Weighted clusters for a compass-type model on an eight-coordinated hexagonal net

Spins 1/2 with Pauli matrices σ = (X, Y, Z) sit on an infinite eight-coordinated hexagonal net. Its 3D cell has three sites (A1 to A3), and A2(0,1,2) is A2 shifted by (0,1,2) cells. Each cell's twelve bonds are equivalent, with K = 1: x-bonds A1–A2, A1–A2(0,1,2), A1–A3(−1,0,1), A1–A3(0,1,−1), A2–A3, A2–A3(−1,0,−2); y-bonds A1–A2(0,1,0), A1–A2(0,0,2), A1–A3(−1,0,−1), A1–A3(0,1,1), A2–A3(−1,0,0), A2–A3(0,0,−2).
H = Σ K σᵞᵢσᵞⱼ counts each bond once. Here γ is the bond's own axis. Bound the ground-state energy per site, e.

Bounds are rounded outwards (lower ones down, upper ones up). Unless stated otherwise, gaps and percentages come from the printed numbers.

Let k be the mean of ⟨σᵞσᵞ⟩ over the bonds. Then e = 4k. A symmetry that permutes the bonds' axes permutes X, Y and Z with them, by a rotation that includes time reversal if the permutation is odd. A site's half of its bonds splits by axis into anticommuting sums, with norms (2, 2) at A1. Their squares add, so e ≥ −√(2² + 2²) ≥ −2.8285.

Any state bounds e from above. These repeat a unit along the given cell vectors, perhaps with commuting or disjoint gates on top, so that interval arithmetic can evaluate them on the infinite lattice.
optimized unit | repeated by | e ≤
six unentangled spins | (1,0,0) (0,1,0) (0,0,2) | −2 + 10⁻⁶
six spins with 24 commuting gates exp(−iθSᶻSᶻ), one a bond, in local axes | (1,0,0) (0,1,0) (0,0,2) | −2.1221
one 16-site and one 8-site cluster | (1,2,0) (1,0,0) (0,0,4) | −2.0553
one 16-site and one 8-site cluster joined by six 4-site gates | (1,2,0) (1,0,0) (0,0,4) | −2.0837

For Anderson's cluster bound, spread one cell's total coupling, 12 for k, over the matching terms in a cluster, to make an operator W. Averaged over its symmetry copies, ⟨W⟩ = 3e in the ground state, so e ≥ λ/3 for its lowest eigenvalue λ. The weights can be tuned, and other terms added with weights that cancel over equivalent places, since neither changes that average. These are six of 50 clusters tried with tuned weights, each the best trade-off of bound and simplicity in its size range, except IV, picked as a weaker contrast:
I, a square: A1, A2, A3, A2(0,0,2)
II, a square with two of its 22 neighbours: A1, A2, A3, A2(0,0,2), A1(0,−1,0), A3(−1,0,0)
III, A1 with six of its eight neighbours and one further site: A1, A2, A2(0,1,0), A3(−1,0,−1), A3(0,1,−1), A1(0,0,−2), A3(−1,0,1), A2(0,0,2)
IV, a square with four of its 22 neighbours and one further site: A1, A2, A3, A2(0,0,2), A1(1,0,1), A1(1,0,−1), A3(0,1,1), A3(0,1,−1), A2(1,1,1)
V, A1 with its eight neighbours and two further sites: A1, A2, A2(0,1,0), A2(0,0,2), A3(−1,0,1), A3(−1,0,−1), A3(0,1,1), A3(0,1,−1), A2(0,1,2), A1(0,0,2), A1(0,0,−2)
VI, A1 with its eight neighbours and four further sites: A1, A2, A2(0,1,0), A3(−1,0,−1), A3(0,1,−1), A1(0,0,−2), A3(−1,0,1), A3(0,1,1), A2(0,0,2), A2(0,1,2), A1(0,0,2), A2(0,0,1), A3(−1,0,0)

The table has certified lower bounds on e, with the number of free weights in brackets. The gap is from a row's best bound to the best trial state's energy, relative to that energy's magnitude, 2.1221.
cluster | sites | bonds | equal weights | tuned weights | added pair terms | added four-site terms | gap | seconds
I | 4 | 4 | −2.8285 | none free | none free | none free | 33% | <0.1
II | 6 | 8 | −2.4495 | none free | none free | none free | 15% | 0.2
III | 8 | 10 | −2.4182 | −2.4081 (4) | −2.3943 (22) | not run | 13% | 0.4
IV | 9 | 12 | −2.8285 | none free | −2.3727 (3) | −2.3585 (27) | 11% | 2
V | 11 | 16 | −2.3501 | −2.3388 (1) | −2.3004 (6) | not run | 8.4% | 0.8
VI | 13 | 20 | −2.3776 | −2.3178 (4) | −2.2906 (36) | not run | 7.9% | 32
On VI, tuned weights close 23% of the gap from −2.3776 and added pair terms 11%.

Number the sites of VI from 1 to 13. Each row's terms share its weight evenly.
for | terms | equal weight | mean in a ground state of that W | tuned weight
k | 1–2, 1–4, 1–7, 1–9 | 2.4 | −0.490 | 4.1
k | 1–3, 1–5, 1–8, 1–10 | 2.4 | −0.564 | 3
k | 2–6, 4–6, 7–11, 9–11 | 2.4 | −0.630 | 1.9
k | 2–13, 4–12, 7–12, 9–13 | 2.4 | −0.675 | 1.1
k | 3–6, 5–6, 8–11, 10–11 | 2.4 | −0.613 | 1.9
Equal weights let k be −0.675 on 2–13 but −0.490 on the equivalent 1–2. Tuning gives these two terms the weights 0.28 and 1.0, and both means become −0.579 in a mixture of the tuned W's lowest states. With these rounded weights, interval Cholesky factorization proves W ≥ −6.9536, so e ≥ −2.3179. The table's −2.3178 comes from a separate certificate, with the weights tuned to seven decimals.

That optimum still tells apart operators that the lattice makes equivalent. Added terms equalize the sets (a) and (b) in turn, each the best of up to four tried, using three of the 32 further free weights.
set | added terms | mean just before its turn | weight
(a) | X₂X₅, X₇X₁₀, Y₃Y₄, Y₈Y₉ | 0.601 | 1.5
(a) | X₃X₄, X₈X₉, Y₂Y₅, Y₇Y₁₀ | 0.522 | −1.5
(b) | X₂X₇, Y₄Y₉ | 0.571 | 0
(b) | X₅X₁₀, Y₃Y₈ | 0.592 | 0.1
(b) | X₆X₁₂, X₁₁X₁₃, Y₆Y₁₃, Y₁₁Y₁₂ | 0.561 | −0.1
The five earlier weights are now 5.3, 5, 0.6, 0.6, 0.5. With this rounding, W ≥ −6.8726, so e ≥ −2.2909, a gain of 0.027. With unrounded weights, the two steps bring 97% and 3% of the gain. The table's −2.2906 comes from a separate certificate, with all 36 free weights tuned to seven decimals.

The best lower bound is the table's entry for VI with added pair terms, whose certificate isn't printed. So −2.2906 ≤ e ≤ −2.1221, which is 0.1221 to 0.2906 below the unentangled state's −2.